Local energies of the spin-(1, ½) Ising chain with a field along x

Each cell n ∈ ℤ has spins aₙ and bₙ of lengths 1 and ½ (ħ = 1), and

H = Σₙ [aᶻₙbᶻₙ + bᶻₙaᶻₙ₊₁ − aˣₙ − bˣₙ].

Bound the ground-state energy per cell, e, by Barta's inequality with Jastrow functions.

Bounds are rounded outwards (lower ones down, upper ones and ⟨H⟩ up). Gaps come from the printed bounds.

No off-diagonal element in the z basis is positive. The ground state is then nonnegative, so for any ψ > 0, e is an average of the local energy Hψ/ψ per cell over configurations, and at least its minimum. For spins of length s and z component m, put ψ = φ Π √binomial(2s, s + m). A step from m to m ± 1 then contributes s ∓ m in place of a square root. A pattern lists the sites in the order a₁, b₁, a₂, … and repeats. In patterns, +, 0 and − are m = 1, 0 and −1.

For φ = 1 the local energy is −0.5 on +↑, −2.5 on +↓, −1.5 on 0↑, −1 on +↑0↑ and −2 on +↓0↓, and a search of all patterns finds nothing lower than −2.5.

For φ = Πₙ u^((aᶻₙ)²), lowering aᶻₙ multiplies φ by u^(−2aᶻₙ + 1); lowering bᶻₙ, by 1 (with the values before the move).

pattern | local energy | at u = 8/5
+↑ | 0.5 − u⁻¹ | −0.1250
+↓ | −1.5 − u⁻¹ | −2.1250
0↑ | −0.5 − u | −2.1000
+↑+↓ | −0.5 − u⁻¹ | −1.1250
+↓0↓ | −1 − 0.5(u⁻¹ + u) | −2.1125

Each piece of the local energy depends on at most two consecutive spins, so a configuration is a path through overlapping words, and the lowest is a cycle. The table shows a few, including the lowest from a search of them all, the pattern +↓, so e ≥ −2.125.

For φ = Πₙ u^((aᶻₙ)²) v^(2 (aᶻₙbᶻₙ + bᶻₙaᶻₙ₊₁)), lowering aᶻₙ multiplies φ by u^(−2aᶻₙ + 1) v^(−2bᶻₙ₋₁ − 2bᶻₙ); lowering bᶻₙ, by v^(−2aᶻₙ − 2aᶻₙ₊₁).

pattern | local energy | at u = 9/8, v = 11/14
+↑ | 1 − u⁻¹v⁻² − 0.5v⁻⁴ | −1.7518
+↓ | −1 − u⁻¹v² − 0.5v⁴ | −1.7393
0↑ | −0.5 − 0.5(uv⁻² + uv²) | −1.75841
+↑+↓ | −u⁻¹ − 0.25(v⁻⁴ + v⁴) | −1.6401

With words of three spins, the search finds no cycle below the pattern 0↑, so e ≥ −1.7585.

For φ = Πₙ u^((aᶻₙ)²) v^(2 (aᶻₙbᶻₙ + bᶻₙaᶻₙ₊₁)) w^(aᶻₙaᶻₙ₊₁) t^(2 bᶻₙbᶻₙ₊₁), lowering aᶻₙ multiplies φ by u^(−2aᶻₙ + 1) v^(−2bᶻₙ₋₁ − 2bᶻₙ) w^(−aᶻₙ₋₁ − aᶻₙ₊₁); lowering bᶻₙ, by v^(−2aᶻₙ − 2aᶻₙ₊₁) t^(−2bᶻₙ₋₁ − 2bᶻₙ₊₁).

pattern | local energy | at u = 11/10, v = 4/5, w = 19/18, t = 12/11
+↑ | 1 − u⁻¹v⁻²w⁻² − 0.5v⁻⁴t⁻² | −1.3006
+↓ | −1 − u⁻¹v²w⁻² − 0.5v⁴t⁻² | −1.6943
0↑ | −0.5(t⁻² + uv⁻² + uv²) | −1.6315
+↑+↓ | −u⁻¹w⁻² − 0.25(v⁻⁴t² + v⁴t²) | −1.6641
+↓0↓ | −0.5 − 0.5(u⁻¹v² + v²t⁻²) − 0.25(uv⁻²w² + uv²w⁻²) | −1.69652
0↑0↓ | −0.5t² − u | −1.6950
+↑+↓0↓ | −(2/3)u⁻¹w⁻¹ − (1/6)(v⁻⁴t² + uv⁻²w² + uv²w⁻²) − (1/3)v² | −1.6962

With words of five spins, the search finds no cycle below the pattern +↓0↓, so e ≥ −1.6966.

A matrix-product state of bond dimension 16 gives e ≤ −1.6435. Each row below optimizes one factor for every product of z components of its type and of even degree. Distances count places in the order above. The factors printed above were simplified, so a row of the same type can do better. A gap is the distance to −1.6435 as a fraction of |e| ≈ 1.6435.

products | factors | e ≥ | gap | some lowest patterns | ⟨H⟩ in ψ | time
one site | 1 | −2.119 | 29% | 0↓, −↑ | −1.394 | 0.01 s
pairs, distance ≤ 1 | 3 | −1.747 | 6.3% | +↑, +↓, 0↓ | −1.6344 | 0.01 s
pairs, distance ≤ 2 | 5 | −1.696 | 3.2% | +↓, −↑, 0↑0↓ | −1.6397 | 0.01 s
pairs, distance ≤ 3 | 7 | −1.689 | 2.8% | +↓, −↑, +↑−↓ | −1.6396 | 0.03 s
pairs, distance ≤ 4 | 9 | −1.678 | 2.1% | 0↑−↑, +↓0↓0↓, 0↑−↑−↑ | −1.64277 | 0.1 s
pairs, distance ≤ 5 | 11 | −1.675 | 1.9% | +↑+↓, 0↑−↑, +↑+↓+↓ | not computed | 0.5 s
degree ≤ 4, distance ≤ 2 | 9 | −1.675 | 1.9% | +↓, 0↑, −↑ | −1.6417 | 0.04 s
degree ≤ 4, distance ≤ 3 | 19 | −1.663 | 1.2% | +↑, +↓, 0↑ | −1.64300 | 0.2 s

So local energies and that state give −1.663 ≤ e ≤ −1.6435. The lower bound comes from the optimized factors of the row “degree ≤ 4, distance ≤ 3”, by a separate certificate that is not printed. For comparison, locally translation-invariant density matrices on five spins give e ≥ −1.6533 (0.2 s), a gap of 0.0098, which is 2.0 times narrower than the 0.0195 of local energies. Altogether, with those density matrices, −1.6533 ≤ e ≤ −1.6435.